Raising a 2-RDM bound without knowing the answer: 7 electrons in 7 orbitals of the cyclohexadienyl radical with its C4–H10 bond stretched to 2.85 Å

The cyclohexadienyl radical (C₆H₇, SMILES C1=C[CH]C=CC1, with its heavy atoms numbered from the left), with its C4–H10 bond stretched from 1.08 to 2.85 Å. Bond lengths in Å: C3–C4 1.40; C4–C5 1.36. We keep 7 electrons in 7 localized ROHF/6-31G orbitals of the doublet, and freeze the other 36. Filled in the mean field: 1 = σ(C3–C4), 2 = σ(C4–H10), 3 = π(C4–C5). Half filled: 4 = p(C1) − p(C3) + p(C5). Empty: 5 = π*(C4–C5), 6 = σ*(C4–H10), 7 = σ*(C3–C4).

H = Σ h_pq E_pq + ½ Σ (pq|rs)(E_pq E_rs − δ_qr E_ps), where E_pq = a_p†a_q + b_p†b_q, and a and b annihilate up and down electrons. Our bounds are for this finite model, defined by these rounded integrals, with h_pq = h_qp, (pq|rs) = (qp|rs) = (rs|pq) and all others zero. Repulsion integrals under 15 were replaced by their mean field. All energies are in millihartree.
h11 = −3301, h22 = −1938, h33 = −2427, h44 = −1869, h55 = −2104, h66 = −2140, h77 = −2139, h12 = 9, h16 = −10, h17 = 173, h26 = −530, h27 = 82, h34 = 102, h35 = −354, h45 = −59, h67 = 49
(11|11) = 729, (11|22) = 285, (11|33) = 415, (11|44) = 362, (11|55) = 428, (11|66) = 376, (11|77) = 666, (22|22) = 393, (22|33) = 256, (22|44) = 181, (22|55) = 263, (22|66) = 400, (22|77) = 280, (33|33) = 421, (33|44) = 292, (33|55) = 433, (33|66) = 326, (33|77) = 404, (44|44) = 339, (44|55) = 302, (44|66) = 215, (44|77) = 369, (55|55) = 466, (55|66) = 342, (55|77) = 425, (66|66) = 457, (66|77) = 371, (77|77) = 660
(12|12) = 17, (13|13) = 36, (14|14) = 21, (15|15) = 24, (16|16) = 26, (17|17) = 150, (26|26) = 176, (34|34) = 56, (35|35) = 113, (37|37) = 17, (45|45) = 59, (47|47) = 17, (56|56) = 15, (57|57) = 27, (67|67) = 24
(11|12) = −21, (11|16) = −25, (11|17) = −15, (11|26) = 144, (11|27) = −42, (11|34) = −60, (11|35) = 102, (11|45) = 47, (22|12) = 17, (22|16) = 18, (22|17) = −44, (22|26) = −28, (22|35) = 58, (33|17) = −56, (33|26) = 115, (33|34) = 32, (33|35) = 44, (33|45) = −31, (33|67) = 23, (44|12) = −16, (44|17) = 51, (44|26) = 59, (44|27) = −20, (44|34) = −34, (44|35) = −15, (44|45) = 34, (55|17) = −64, (55|26) = 125, (55|34) = 37, (55|35) = 40, (55|45) = −37, (55|67) = 22, (66|12) = 17, (66|16) = 15, (66|17) = −78, (66|26) = 41, (66|35) = 88, (77|12) = −20, (77|16) = −21, (77|26) = 140, (77|27) = −39, (77|34) = −59, (77|35) = 91, (77|45) = 57, (77|67) = 15
(12|16) = 19, (12|17) = −21, (13|14) = −20, (13|15) = 21, (13|57) = −29, (14|47) = 17, (14|57) = 15, (15|37) = −19, (15|57) = −19, (16|67) = −20, (17|26) = −44, (17|34) = −36, (17|35) = −59, (17|45) = 39, (26|27) = −17, (26|35) = 48, (26|67) = 16, (34|35) = −26, (34|45) = −54, (35|45) = 28

We want a good lower bound on the energy E of the lowest doublet, and will compare with a trial state only at the end. The variational 2-RDM (two-electron reduced density matrix) lower bound, or bootstrap, is a semidefinite program. Its unknowns are the one- and two-body moments (expectation values), and it minimizes ⟨H⟩ under conditions that the true state meets. The moments that it finds, the minimizer, need not be those of any state. They can be taken real, and averaged over spin rotations and the changes of orbitals' signs that leave H unchanged. For an open shell, averaging over rotations makes the program smaller but the bound weaker. We start with the sum rules ⟨N⟩ = 7, ⟨E_pq N⟩ = 7⟨E_pq⟩ and ⟨S²⟩ = ¾, and with ⟨O†O⟩ ≥ 0 for every O that removes two electrons (the P condition), adds two (Q) or moves one (G). At each step we try further conditions, going on to larger ones, up to a limit, if none gains much. We shortlist them by their results, and from that list keep the cheapest that gains at least two thirds as much as the best.

For orbital 1, say, α1 = a1†a1, β1 = b1†b1, α1′ = 1 − α1, n1 = E11, m1 = 2 − n1, q1 = n1 − 1, S1 is its spin, and s1 and d1 project on single and double occupation. Numbers are computed in floating point unless they are called proved. Proved bounds are rounded outwards. Unproved energies and gains can be off by 1 in their last digit, as we round them so that they add up. Working uses the printed numbers, an expectation value given without working uses the unrounded moments, and a 0 may be a small number rounded.

Step 1. P, Q and G give −10498.206. We show a few of the moments, rounded, in units of 10⁻⁴.
moment | meaning | minimizer
n6 | electrons in σ*(C4–H10) | 3492
m2 | holes in σ(C4–H10) | 3415
m3 | holes in π(C4–C5) | 971
m2n6 | holes in σ(C4–H10) times electrons in σ*(C4–H10) | 6652
m3n5 | holes in π(C4–C5) times electrons in π*(C4–C5) | 1533
m2m3 | holes in σ(C4–H10) times holes in π(C4–C5) | 781
S2·S4 | spin correlation of σ(C4–H10) and orbital 4 | 412
S3·S4 | spin correlation of π(C4–C5) and orbital 4 | −393
S4·S5 | spin correlation of orbital 4 and π*(C4–C5) | −260
E62² | a pair from σ(C4–H10) to σ*(C4–H10) | −7169
E53² | a pair from π(C4–C5) to π*(C4–C5) | −2766
E62E53 | electrons from σ(C4–H10) to σ*(C4–H10) and from π(C4–C5) to π*(C4–C5) | −1674

Erdahl's T1 condition is ⟨O†O + OO†⟩ ≥ 0 for any sum O of products of three annihilators. The three-body terms cancel. T2 is like T1, but for products of a creator followed by two annihilators. The negative eigenvalues of the whole T1 matrix, over spin orbitals, add up to −5615 in those units, with most weight on products of the orbitals 345 (20%), 246 (15%), 256 (5%) and 356 (4%). Those of T2 add up to −21638, led by 3†34 (5%), 2†24 (5%), 5†45 (5%) and 3†35 (5%).

To find the numbered tests, we scan thousands of simple inequalities at the minimizer, and pick a few that it breaks, favouring short ones with a large estimated gain.

(1) X = α4 + α5 − α3′ takes integer values, so X(X − 1) ≥ 0.
⟨½X(X − 1)⟩ = ⟨α3′ − α3′α4 − α3′α5 + α4α5⟩ = 485 − 440 − 386 + 114 = −227, which is impossible.

(2) The spin of orbital 4 can couple to π(C4–C5) only while that holds one electron, and S3·S4 is −¾ in a singlet and ¼ in a triplet. So S3·S4 ≥ −¾ s3.
⟨¾ s3 + S3·S4⟩ = ¾(172) + (−393) = −264, which is impossible.

Braces limit O to some orbitals. Three sets in braces give the orbitals for each of O's three factors. Doublet or quartet limits O to that spin. We can ask that a few orbitals have a positive reduced density matrix, with only the electron numbers and spins that the other orbitals can complete. Its higher moments are new unknowns, shared with any other condition on those orbitals.
A condition's cost is its number of Lagrange multipliers: one for an equation or inequality, and r(r + 1)/2 for each spin block with r rows, which makes 3724 for P, Q and G. Its least eigenvalue is that of its matrix at the current minimizer, in the moments' units, with a row for each distinct product of operators. Its gain is the rise in the bound when we add it and solve again. A density matrix has a row for each allowed state. Higher moments are chosen to make the least eigenvalue as large as possible, even where kept conditions share them.
To search for good orbitals for a type of condition, we estimate the gains of many choices, solve with up to three of the most promising, and list the best. Other candidates may just take the orbitals of a numbered test. In all we solve with 15 conditions, and list 9.
condition | cost | least eigenvalue | gain
(2) alone | 1 | – | 0.763
(1) alone | 1 | – | 2.814
density matrix of {3,4} | 15 | −50 | 0.945
(1) for every choice of orbitals | 35 | – | 2.975
density matrix of {3,4,5} | 105 | −18 | 5.264
T2 on {3,4,5}†{3,4}{4,5} | 276 | −292 | 4.250
quartet T2 on {1,3,4,5} | 300 | −292 | 3.996
quartet T1 | 630 | −231 | 3.921
T1 on {3,4}{3,5,7}{1,3,5,6} | 735 | −227 | 5.185
We keep the density matrix of {3,4,5}, and the bound rises to −10492.942.

Step 2. The unit is now 10⁻³. From here on we mostly pick moments that have changed a lot, or that a test below depends on.
moment | meaning | last minimizer | minimizer
m1n6 | holes in σ(C3–C4) times electrons in σ*(C4–H10) | 21 | 24
S1·S3 | spin correlation of σ(C3–C4) and π(C4–C5) | −2 | −6
S2·S4 | spin correlation of σ(C4–H10) and orbital 4 | 41 | 15
S4·S6 | spin correlation of orbital 4 and σ*(C4–H10) | 15 | −19
E32E65 | electrons from σ(C4–H10) to π(C4–C5) and from π*(C4–C5) to σ*(C4–H10) | −43 | −10

The negative eigenvalues of T1 add up to −362, led by 246 (14%), 244 (8%), 167 (7%) and 256 (6%). Those of T2 add up to −1424, led by 2†24 (4%), 2†17 (3%), 6†46 (3%) and 4†26 (3%).

(3) W = 3 S1·S7 + 2 S1·S3 vanishes unless σ(C3–C4) has an unpaired electron. If only orbital 7 has one too, W ≥ −9/4, and if only 3 has, W ≥ −3/2. If both have, W is 5/4 in the quartet and −5/4 ± ½√7 in the doublets. So, rounding down, W ≥ −(21/8) s1.
⟨(21/8) s1 + 3 S1·S7 + 2 S1·S3⟩ = (21/8)(5) + 3(−3) + 2(−6) ≈ −7.9, which is impossible.

(4) X = α6 + α7 − α1′ takes integer values, so X(X − 1) ≥ 0.
⟨½X(X − 1)⟩ = ⟨α1′ − α1′α6 − α1′α7 + α6α7⟩ = 11 − 6 − 10 + 2 = −3, which is impossible.

T2′ extends T2 by letting each of its two squares add its own single annihilators, on any of the same orbitals, to O.
We solve with 26 conditions, and list 12.
condition | cost | least eigenvalue | gain
(4) for every choice of orbitals | 35 | – | 0.179
density matrix of {1,3,7} | 105 | −0.15 | 0.374
density matrix of {1,6,7} | 105 | −0.28 | 0.916
quartet T1 on {1,3,4,5,6,7} | 210 | −4.1 | 1.186
T2 on {1}†{1,6,7}{3,4,5} | 216 | −3.6 | 0.316
T1 on {1,7}{1,3,7}{3,5,6,7} | 328 | −3.2 | 1.356
density matrices of {1,2,7}, {1,3,7}, {1,4,7} and {1,6,7} | 420 | −0.44 | 2.323
T2′ on {1,6,7} | 606 | −1.6 | 0.719
T1 on {3,4}{3,5,7}{1,3,5,6} | 735 | −4.4 | 0.583
density matrix of {1,2,6,7} | 943 | −0.18 | 1.986
T2′ on {1,2,6,7}†{1,6,7}{1,2,6,7} | 2646 | −9.0 | 1.592
T1 on {1,3,4,5,6,7} | 2695 | −6.6 | 4.391
The last addition has cut the gain of T1 on {3,4}{3,5,7}{1,3,5,6} from 5.185 to 0.583. We keep T1 on {1,3,4,5,6,7}, and the bound rises to −10488.551.

Step 3. The unit is now 10⁻⁴.
moment | meaning | last minimizer | minimizer
m1 | holes in σ(C3–C4) | 219 | 199
q4n6 | excess electrons in orbital 4 times electrons in σ*(C4–H10) | 282 | 91
S1·S6 | spin correlation of σ(C3–C4) and σ*(C4–H10) | 3 | −13
S3·S6 | spin correlation of π(C4–C5) and σ*(C4–H10) | −3 | 44
E62 | an electron from σ(C4–H10) to σ*(C4–H10) | 625 | 644

The negative eigenvalues of T1 add up to −1714, led by 246 (20%), 256 (9%), 244 (7%) and 147 (6%). Those of T2 add up to −7183, led by 2†24 (5%), 4†26 (4%), 6†46 (4%) and 2†26 (3%).

(5) While σ(C3–C4) holds one electron, the other orbitals have spin 0 or 1, to make ½ in all. Then S1·S = ½(S² + S1² − (S − S1)²) is ¾ or −¼. So S1·S ≥ −¼ s1.
⟨S1·S⟩ = ⟨¾ s1 + S1·S2 + S1·S3 + S1·S4 + S1·S5 + S1·S6 + S1·S7⟩ = ¾(56) + (−17) + (−34) + (−19) + 3 + (−13) + (−33) = −71
⟨¼ s1 + S1·S⟩ = ¼(56) + (−71) = −57, which is impossible.

Three-positivity is ⟨O†O⟩ ≥ 0 for every O with terms of degree one and three, with the three-body moments as new unknowns.
We solve with 16 conditions, and list 12. From a long list like this one we also drop some at random, but never the best of all.
condition | cost | least eigenvalue | gain
(5) alone | 1 | – | 0.085
(5) for every choice of orbitals | 7 | – | 0.086
density matrices of {1,2,7}, {1,3,7}, {1,4,7} and {1,6,7} | 420 | −1.6 | 0.525
T2 on {1,5,7}†{1,2,6}{2,6,7} | 1074 | −37 | 0.334
three-positivity on {1,2,6} | 1094 | −17 | 0.313
density matrices of {1,2,6,7} and {1,3,5,7} | 1886 | −1.3 | 2.262
quartet T2 on {1,3,5,7}†{1,3,4,5,6,7}{2,3,4,5,6,7} | 3570 | −30 | 0.712
three-positivity on {1,2,6,7} | 5732 | −38 | 1.372
all of T1 | 6958 | −148 | 1.992
T2 on {1,2,4,5,7}†{1,2,6,7}{1,2,4,6,7} | 8535 | −161 | 1.000
T2′ on {1,2,5,6,7} | 10455 | −82 | 1.366
T2 on {1,2,3,5,6,7}†{1,2,3,6}{1,2,5,6,7} | 20961 | −98 | 2.420
We keep the density matrices of {1,2,6,7} and {1,3,5,7}, and the bound rises to −10486.289.

Step 4.
moment | meaning | last minimizer | minimizer
d6 | σ*(C4–H10) doubly occupied | 1580 | 1605
n6 | electrons in σ*(C4–H10) | 3417 | 3397
S2·S4 | spin correlation of σ(C4–H10) and orbital 4 | 115 | −211
S4·S6 | spin correlation of orbital 4 and σ*(C4–H10) | −209 | 132
E62² | a pair from σ(C4–H10) to σ*(C4–H10) | −7168 | −7232

The negative eigenvalues of T2 add up to −6104, led by 2†24 (8%), 4†26 (6%), 6†46 (5%) and 6†26 (5%).

(6) The spin of π*(C4–C5) can couple to σ*(C4–H10) only while that holds one electron. So S5·S6 ≤ ¼ s6.
⟨¼ s6 − S5·S6⟩ = ¼(186) − 77 = −30.5, which is impossible.

We solve with 6 conditions, and list 5.
condition | cost | least eigenvalue | gain
(6) alone | 1 | – | 0.052
density matrices of {1,5,6}, {2,5,6}, {3,5,6} and {5,6,7} | 420 | −7.0 | 0.173
density matrix of {2,5,6,7} | 943 | −2.0 | 0.224
T2 on {1,2,3,5,6,7}†{1,2,6}{2,4,5,6} | 8745 | −160 | 0.461
T2 on {1,2,3,5,6,7}†{1,2,3,6}{1,2,5,6,7} | 20961 | −130 | 0.954
We keep T2 on {1,2,3,5,6,7}†{1,2,3,6}{1,2,5,6,7}, and the bound rises to −10485.335.

We stop here, as the conditions' gains have become small next to their total so far.

How much is still missing? The bound has risen by 12.871, while the sum of T2's negative eigenvalues, in units of 10⁻³, has gone from −2164 to −365. But that sum can't see what T2 itself misses, so a small one doesn't mean a small gap. To know, we need an upper bound.
A configuration lists the number of electrons in each orbital. The upper bound comes from a trial state, here the lowest doublet eigenvector, at −10482.569. Its main configurations, with their weights rounded down, are 2221000 76.7%, 2021020 14.7%, 2211100 2.6%, 2201200 1.4%, 2121010 0.85%, 2011120 0.59%. So the gap was 15.637 and is now 2.766, with 82% of it closed.

These four additions cost 25647. Leaving out each addition in turn would lose 0.378, 0.940, 0.796 and 0.954. For comparison, P, Q and G would leave 4.358 with all of T1 at a cost of 6958, or 0.522 with all of T2′ at a cost of 74781.

For the member of the multiplet with Sz = S, which S₊ annihilates, instead of the average over rotations, P, Q and G alone would cost 10675 and leave an energy gap of 8.276.

For the conditions that we kept, the Lagrange multipliers write H as a constant plus terms with nonnegative expectation values (a sum-of-squares certificate, too long to print). Rounding them and the trial state, checking in exact arithmetic and rounding the result outwards proves −10485.336 ≤ E ≤ −10482.568.
Evaluating the certificate in the trial state shows where the remaining gap is, rounded so as to add up: 0.136 in P, 0.079 in Q, 1.048 in G, 0.173 in the density matrix of {3,4,5}, 0.625 in T1 on {1,3,4,5,6,7}, 0.334 in the density matrices of {1,2,6,7} and {1,3,5,7} and 0.371 in T2 on {1,2,3,5,6,7}†{1,2,3,6}{1,2,5,6,7}.